Moment hierarchy for the transverse-field Ising ferromagnet on the breathing pyrochlore lattice, J = (−1, −0.5), h = 2

Spins 1/2 with Pauli matrices X, Y, Z sit on the infinite breathing pyrochlore lattice. Its 3D cell has four sites (A1 to A4), and A2(0,0,1) is A2 shifted by (0,0,1) cells. Each cell's twelve bonds form two symmetry classes:
class 1, J₁ = −1: A1–A2, A1–A3, A1–A4, A2–A3, A2–A4, A3–A4 (making tetrahedra)
class 2, J₂ = −0.5: A1–A2(0,0,1), A1–A3(0,−1,0), A1–A4(−1,0,0), A2–A3(0,−1,−1), A2–A4(−1,0,−1), A3–A4(−1,1,0) (making tetrahedra)
H = Σ J ZᵢZⱼ − h Σ Xᵢ counts each bond once, with h = 2. Bound the ground-state energy per site, e.

Bounds and proved ranges are rounded outwards (lower ends down, upper ends up). Gaps and percentages come from the printed numbers.

Let z₁, z₂ be the means of ⟨ZZ⟩ over each class and x that of ⟨X⟩ over the sites. Then e = −1.5 z₁ − 0.75 z₂ − 2x. A site's X term anticommutes with its half of its bonds, of norm 2.25. Their squares add, so e ≥ −√(2² + 2.25²) ≥ −3.0104.

Any state bounds e from above. These repeat a unit along the given cell vectors, perhaps with commuting or disjoint gates on top, so that interval arithmetic can evaluate them on the infinite lattice.
optimized unit | repeated by | e ≤
four unentangled spins | (1,0,0) (0,1,0) (0,0,1) | −2.6944
four spins with 12 commuting gates exp(−iθSᶻSᶻ), one a bond, in local axes | (1,0,0) (0,1,0) (0,0,1) | −2.6998
one 16-site cluster | (1,1,1) (1,0,2) (1,−1,−1) | −2.6994
one 16-site cluster joined by four 4-site gates | (1,1,1) (1,−1,1) (1,−1,−1) | −2.7003

The matrix ⟨P†Q⟩ over any list of operators is positive semidefinite in every state. A ground state averaged over symmetries keeps its energy, so entries can be equated under translations and 24 point operations, and many vanish or coincide by spin symmetries and time reversal. Optimizing over the remaining entries, or moments, is a semidefinite program, whose dual certificate is verified in interval arithmetic. The list is centred on A1, with 1 included, and reach is the sum of an operator's sites' distances from the centre, in bonds. For example, with A1, A2, A2(0,0,1), A3 as sites 0 to 3, the matrix's real part includes
P \ Q | Z₀ | Z₁ | Z₂ | Z₃ | iY₀
Z₀ | 1 | z₁ | z₂ | z₁ | x
Z₁ | z₁ | 1 | ⟨Z₁Z₂⟩ | z₁ | 0
Z₂ | z₂ | ⟨Z₁Z₂⟩ | 1 | ⟨Z₂Z₃⟩ | 0
Z₃ | z₁ | z₁ | ⟨Z₂Z₃⟩ | 1 | 0
iY₀ | x | 0 | 0 | 0 | 1

rung | operators added (how many) | moments | e ≥ | relative gap to −2.7003 | uncertified z₁, z₂, x | seconds
1 | X, Y, Z to reach 1 (21); H's own bond strings to reach 1 (6) | 19 | −2.7651 | 2.4% | 0.77, 0.77, 0.51 | <0.1
2 | X, Y, Z to reach 2 (75); H's own bond strings to reach 2 (12) | 99 | −2.7331 | 1.2% | 0.79, 0.77, 0.48 | <0.1
3 | other Pauli strings on bonds to reach 2 (96) | 361 | −2.7074 | 0.26% | 0.79, 0.78, 0.47 | 0.2
4 | products of spins two steps apart to reach 2 (243) | 1265 | −2.7039 | 0.13% | 0.79, 0.79, 0.46 | 2
5 | H's own bond strings to reach 3 (30); other Pauli strings on bonds to reach 3 (240); three-spin products to reach 2 (405) | 3788 | −2.7013 | 0.037% | 0.79, 0.79, 0.46 | 41
Three-spin products live on connected triples.

Starting from rung 4's −2.7039, each group of operators is either dropped or extended by one shell, and the extensions' gains were used to choose rung 5:
operators | e ≥ if dropped | next reach (how many) | moments | e ≥ if extended
X, Y, Z | −2.7045 | 3 (219) | 2290 | −2.7026
H's own bond strings | −2.7042 | 3 (30) | 1414 | −2.7035
other Pauli strings on bonds | −2.7070 | 3 (240) | 2263 | −2.7023
products of spins two steps apart | −2.7074 | not run | – | –
three-spin products | absent | 2 (405) | 1443 | −2.7021
Dropping products of spins two steps apart costs most, 0.0035 or 97% of that rung's gap. Of the extensions that were run, that of three-spin products gains most, 0.0018 or 50% of that rung's gap.

Rung 5 raises the −3.0104 found by hand to −2.7013, with a separate certificate that isn't printed. So −2.7013 ≤ e ≤ −2.7003. Quantum Monte Carlo on 864 sites at temperature 1/10 gives an uncertified −2.7007 ± 0.0003. Minimizing and maximizing a mean under rung 4 and e ≤ −2.7003 bounds it too.
symmetry-averaged mean | rung 5, uncertified | best trial state | proved range
z₁ | 0.794 | 0.796 | 0.752 to 0.827
z₂ | 0.788 | 0.790 | 0.743 to 0.824
x | 0.460 | 0.457 | 0.421 to 0.507
ZZ on A1–A2(−1,0,0) (2 steps) | 0.785 | not run | 0.738 to 0.821
ZZ on A1–A1(1,0,0) (2 steps) | 0.785 | not run | 0.737 to 0.821
ZZ on A1–A1(1,−1,0) (3 steps) | 0.785 | not run | 0.736 to 0.823
ZZ on A1–A2(1,−1,0) (3 steps) | 0.785 | not run | not run
ZZ on A1–A1(1,1,1) (4 steps) | 0.786 | not run | not run

At other values of h, rung 4 and a state with commuting gates, its repeating unit and angles chosen afresh for each row, give these bounds, beside the rung's uncertified means:
h | e ≥ | e ≤ | relative gap | z₁ | z₂ | x | ZZ on A1–A2(−1,0,0)
0.5 | −2.2779 | −2.2777 | 0.0088% | 0.99 | 0.99 | 0.11 | 0.99
1 | −2.3617 | −2.3614 | 0.013% | 0.95 | 0.95 | 0.22 | 0.95
1.5 | −2.5029 | −2.5016 | 0.052% | 0.89 | 0.88 | 0.34 | 0.88
2.5 | −2.9685 | −2.9581 | 0.35% | 0.66 | 0.64 | 0.60 | 0.64
3 | −3.3017 | −3.2802 | 0.66% | 0.50 | 0.45 | 0.74 | 0.43
4 | −4.1586 | −4.1448 | 0.33% | 0.21 | 0.12 | 0.94 | 0.08